Classical spins with off-diagonal terms on the pyrochlore lattice, with J₁ and Γ₁

The infinite pyrochlore lattice has sites (0,0,0), (1,1,0), (1,0,1), (0,1,1), repeated with periods (2,2,0), (2,0,2) and (0,2,2), with metric R² = x² + y² + z². Each site has a classical unit vector S in three dimensions, and each pair of class 1 has the energy J₁ S·S′ − Γ₁ n_αn_β(S_αS′_β + S_βS′_α). For the separation (x, y, z) from S to S′, n is the shortest integer vector along it, and α, β are the axes on which n is not zero.

class | R² | example | pairs per site
1 | 2 | (0,0,0) to (1,1,0) | 3

Bound the ground-state energy per site, E₀, for (J₁, Γ₁) = (1, 3), (3, 5), (−1, −2) and (2, 5).

Lower bounds given as decimals are rounded down. Gaps come from the printed bounds.

The Luttinger–Tisza method relaxes |S| = 1 on every site to ⟨|S|²⟩ = 1 on average. The energy is then a quadratic form in Fourier modes, so E₀ ≥ min λ(k), where λ is the lowest eigenvalue of Λ = ½ Σ M e^(ik·r), summed over the separations r from one sublattice to another, with M the matrix of a bond S·MS′. Here k·r = ux + vy + wz, and the sublattices are those of (0,0,0), (0,1,1), (1,0,1) and (1,1,0). The nonzero upper entries are
Λ(1x,2x) = Λ(1y,2y) = Λ(1z,2z) = J₁ cos(v+w)
Λ(1x,3x) = Λ(1y,3y) = Λ(1z,3z) = J₁ cos(u+w)
Λ(1x,3z) = Λ(1z,3x) = −Γ₁ cos(u+w)
Λ(1x,4x) = Λ(1y,4y) = Λ(1z,4z) = J₁ cos(u+v)
Λ(1x,4y) = Λ(1y,4x) = −Γ₁ cos(u+v)
Λ(1y,2z) = Λ(1z,2y) = −Γ₁ cos(v+w)
Λ(2x,3x) = Λ(2y,3y) = Λ(2z,3z) = J₁ cos(u−v)
Λ(2x,3y) = Λ(2y,3x) = Γ₁ cos(u−v)
Λ(2x,4x) = Λ(2y,4y) = Λ(2z,4z) = J₁ cos(u−w)
Λ(2x,4z) = Λ(2z,4x) = Γ₁ cos(u−w)
Λ(3x,4x) = Λ(3y,4y) = Λ(3z,4z) = J₁ cos(v−w)
Λ(3y,4z) = Λ(3z,4y) = Γ₁ cos(v−w)

Symmetric points of the zone, with some exact eigenvalues, are:
k₁ = (0°, 0°, 0°): −J₁ − Γ₁ (×5), 2Γ₁ − J₁, and six more
k₂ = (90°, 0°, 0°): −J₁ − Γ₁ (×2), −J₁ (×2), J₁ − Γ₁ (×2), Γ₁ − J₁ (×2), J₁ (×2), J₁ + Γ₁ (×2)
k₃ = (90°, 45°, 0°): −J₁ − Γ₁ (×2), −J₁ (×2), J₁ − Γ₁ (×2), Γ₁ − J₁ (×2), J₁ (×2), J₁ + Γ₁ (×2)
k₄ = (45°, 45°, 45°): −J₁ − Γ₁ (×3), 0 (×3), and six more

For (1, 3), the largest singular value of M is 4 in class 1, so term by term E₀ ≥ −3·4 = −12.
In floating point, λ = −4, −4, −4, −4 at the symmetric points. The least found is −4, at every k sampled. A grid of N steps along each reciprocal period misses at most B(2π/N)²/8, where B sums bounds on Λ's second derivatives in those phases. With B = 27/4, the grids N = 8, 32 (refined only where needed, in interval arithmetic) each have the least λ = −4, and so prove E₀ ≥ −4.53, −4.033, in 6 s.
Noncoplanar spins with periods (2,2,0), (2,0,2), (0,2,2), pointing along [−1,1,0] at (0,0,0); [0,−1,−1] at (1,1,0); [1,1,0] at (1,0,1); [0,−1,1] at (0,1,1), have energies per site, coupling by coupling, of (−1, −3) and E = −4. So −4.033 ≤ E₀ ≤ −4. Relative to the size of the upper bound, the gaps were 200% (terms) and 0.83% (Luttinger–Tisza, all from the grid and rounding).

For (3, 5), the largest singular value of M is 8 in class 1, so term by term E₀ ≥ −3·8 = −24.
Here λ = −8, −8, −8, −8 at the symmetric points. The least found is −8, at every k sampled. With B = 57/4, the grids N = 8, 32 each have the least λ = −8, and so prove E₀ ≥ −9.1, −8.069, in 6 s.
Coplanar spins with periods (2,2,0), (2,0,2), (0,2,2), pointing along [0,1,−1] at (0,0,0); [0,−1,−1] at (1,1,0); [0,1,1] at (1,0,1); [0,−1,1] at (0,1,1), have energies (−3, −5) and E = −8. So −8.069 ≤ E₀ ≤ −8. The gaps were 200% (terms) and 0.86% (Luttinger–Tisza, all from the grid and rounding).

For (−1, −2), the largest singular value of M is 3 in class 1, so term by term E₀ ≥ −3·3 = −9.
Here λ = −5, −3, −3, −5 at the symmetric points. The least found is −5, at k₁ and k₄. With B = 21/4, the grids N = 8, 64, 256 each have the least λ = −5, and so prove E₀ ≥ −5.41, −5.0064, −5.0004, in 30 s.
Noncoplanar spins with periods (2,2,0), (2,0,2), (0,2,2), pointing along [2,−1,−1] at (0,0,0); [2,−1,1] at (1,1,0); [2,1,−1] at (1,0,1); [2,1,1] at (0,1,1), have energies (−5/3, −10/3) and E = −5. So −5.0004 ≤ E₀ ≤ −5. The gaps were 80% (terms) and 0.0080% (Luttinger–Tisza, all from the grid and rounding).

For (2, 5), the largest singular value of M is 7 in class 1, so term by term E₀ ≥ −3·7 = −21.
Here λ = −7, −7, −7, −7 at the symmetric points. The least found is −7, at every k sampled. With B = 12, the grids N = 8, 32 each have the least λ = −7, and so prove E₀ ≥ −7.93, −7.058, in 6 s.
Noncoplanar spins with periods (2,2,0), (2,0,2), (0,2,2), pointing along [0,−1,1] at (0,0,0); [−1,1,0] at (1,1,0); [0,−1,−1] at (1,0,1); [1,1,0] at (0,1,1), have energies (−2, −5) and E = −7. So −7.058 ≤ E₀ ≤ −7. The gaps were 200% (terms) and 0.83% (Luttinger–Tisza, all from the grid and rounding).